Quantum bond vibrations in a C₁₈H₁₂⁻ skeleton with three six-membered rings and one seven-membered ring

In a Su–Schrieffer–Heeger model without Coulomb terms, 19 π electrons in all, each of spin ½, move on 18 carbon atoms, bonded along 1–2–3–4–5–6–7–8–9–10–11–12–2, 1–18–17–4, 3–9, 7–16–15–14–13–8. The one-electron matrix h has −t on each of the 21 bonds, and each t is the coordinate of its own untruncated oscillator, with the potential (t − 1)²/κ and the quantum ω. In units of an unstrained bond's hopping, κ = 0.6 and ω = 0.1. Enclose the ground energy E, counted from the free oscillators' zero-point energy.

Bounds are rounded outwards (lower ones down, upper ones up), and both terms of a bond's energy are rounded so as to lower it. The tables' gaps come from the printed numbers.

At t = 1, det(x + h) = (x − 1)(x + 1)(x¹⁶ − 20x¹⁴ + 160x¹² − 662x¹⁰ − 2x⁹ + 1529x⁸ + 16x⁷ − 1976x⁶ − 48x⁵ + 1344x⁴ + 62x³ − 409x² − 28x + 36). The occupied Hückel levels are −2.499, −2.120, −1.790, −1.525, −1.323, −1.116, −1.000, −0.817, −0.314, 0.496, the last singly, which give −24.512. A Lewis structure that doubles 1–18, 2–12, 3–9, 4–17, 5–6, 7–16, 8–13, 10–11, at t = 1.6, gives E ≤ −8·2.6 = −20.8.

At any geometry the electrons' energy is at least −tr|X| + μ, with X = h − μ, and tr|X| ≤ tr(A + XA⁻¹X)/2 for every matrix A > 0. That is quadratic in the t's, so H lies above a set of softened harmonic oscillators. For μ = 0 and a diagonal A, each atom adds −A/2. A bond gains −ct², with c the mean of 1/A on its two atoms, and its ground energy is −c/(1 − κc) + (ω/2)(√(1 − κc) − 1).
A = 2.1, as in McClelland's bound, gives E ≥ −18·1.05 − 21(0.6667 + 0.0078) = −33.0645. Better, take A = 2 on the twelve atoms with two bonds and 2.4 on the six atoms with three bonds:
eight bonds of type 2–2: c = 1/2, 1 − κc = 7/10, energy −0.7143 − 0.0082
eight bonds of type 2–3: c = 11/24, 1 − κc = 29/40, energy −0.6322 − 0.0075
five bonds of type 3–3: c = 5/12, 1 − κc = 3/4, energy −0.5556 − 0.0067
So E ≥ −(12·2 + 6·2.4)/2 − 8·0.7225 − 8·0.6397 − 5·0.5623 = −32.9091.

From above, relaxing the bonds to t = 1 + κp, with p the bond order, moves the levels to −3.32, −2.87, −2.44, −2.08, −1.79, −1.50, −1.36, −1.16, −0.46, 0.67, at an elastic cost of 4.393. From the unrounded levels, that determinant gives E ≤ −28.894, and mixing in states with one phonon and one electron–hole pair gives E ≤ −28.962 (40 ms). The tables give upper minus lower bound relative to the upper bound's gain over Hückel, here 4.450. The choice A = |X|, with μ at the Fermi level, makes the inequality exact at one geometry, but here μ lies on the half-filled level, so |X| is singular. The first two rows are worked above, and the last bound is a separate certificate with a full matrix A.
A | E ≥ | gap
a number | −33.0645 | 92%
by number of bonds | −32.9091 | 89%
optimized (30 ms) | −29.384 | 9.5%

The optimized A leaves frequencies of 0.35 to 0.85 times ω. Against the determinant it loses 0.490, 31% of that in the potential's minimum and 69% in zero-point energy, while the phonon admixture gains 0.068. Uncertified:
bonds | relaxed t | mean t in the lower bound
1–2 | 1.32 | 1.32
1–18 | 1.40 | 1.40
2–3, 2–12 | 1.33 | 1.32
3–4 | 1.26 | 1.28
3–9 | 1.33 | 1.31
4–5 | 1.33 | 1.29
4–17, 7–16 | 1.34 | 1.35
5–6 | 1.39 | 1.42
6–7 | 1.30 | 1.28
7–8 | 1.31 | 1.31
8–9 | 1.20 | 1.22
8–13, 9–10 | 1.40 | 1.38
10–11 | 1.37 | 1.37
11–12 | 1.43 | 1.41
13–14 | 1.37 | 1.39
14–15 | 1.39 | 1.38
15–16 | 1.41 | 1.40
17–18 | 1.40 | 1.39

one change | range of relaxed t | E ≥, optimized A | E ≤ | gap
ω = 0.03 | as above | −29.129 | −28.915 | 4.9%
ω = 0.3 | as above | −29.970 | −29.073 | 20%
ω = 0.5 | as above | −30.471 | −29.164 | 28%
ω = 1 | as above | −31.589 | −29.343 | 46%
κ = 0.1 | 1.04 to 1.07 | −25.375 | −25.255 | 16%
κ = 0.2 | 1.07 to 1.14 | −26.190 | −25.998 | 13%
κ = 0.3 | 1.10 to 1.21 | −26.995 | −26.739 | 11%
κ = 1.2 | 1.34 to 1.88 | −34.136 | −33.402 | 8.3%
κ = 1.5 | 1.40 to 2.12 | −36.523 | −35.624 | 8.1%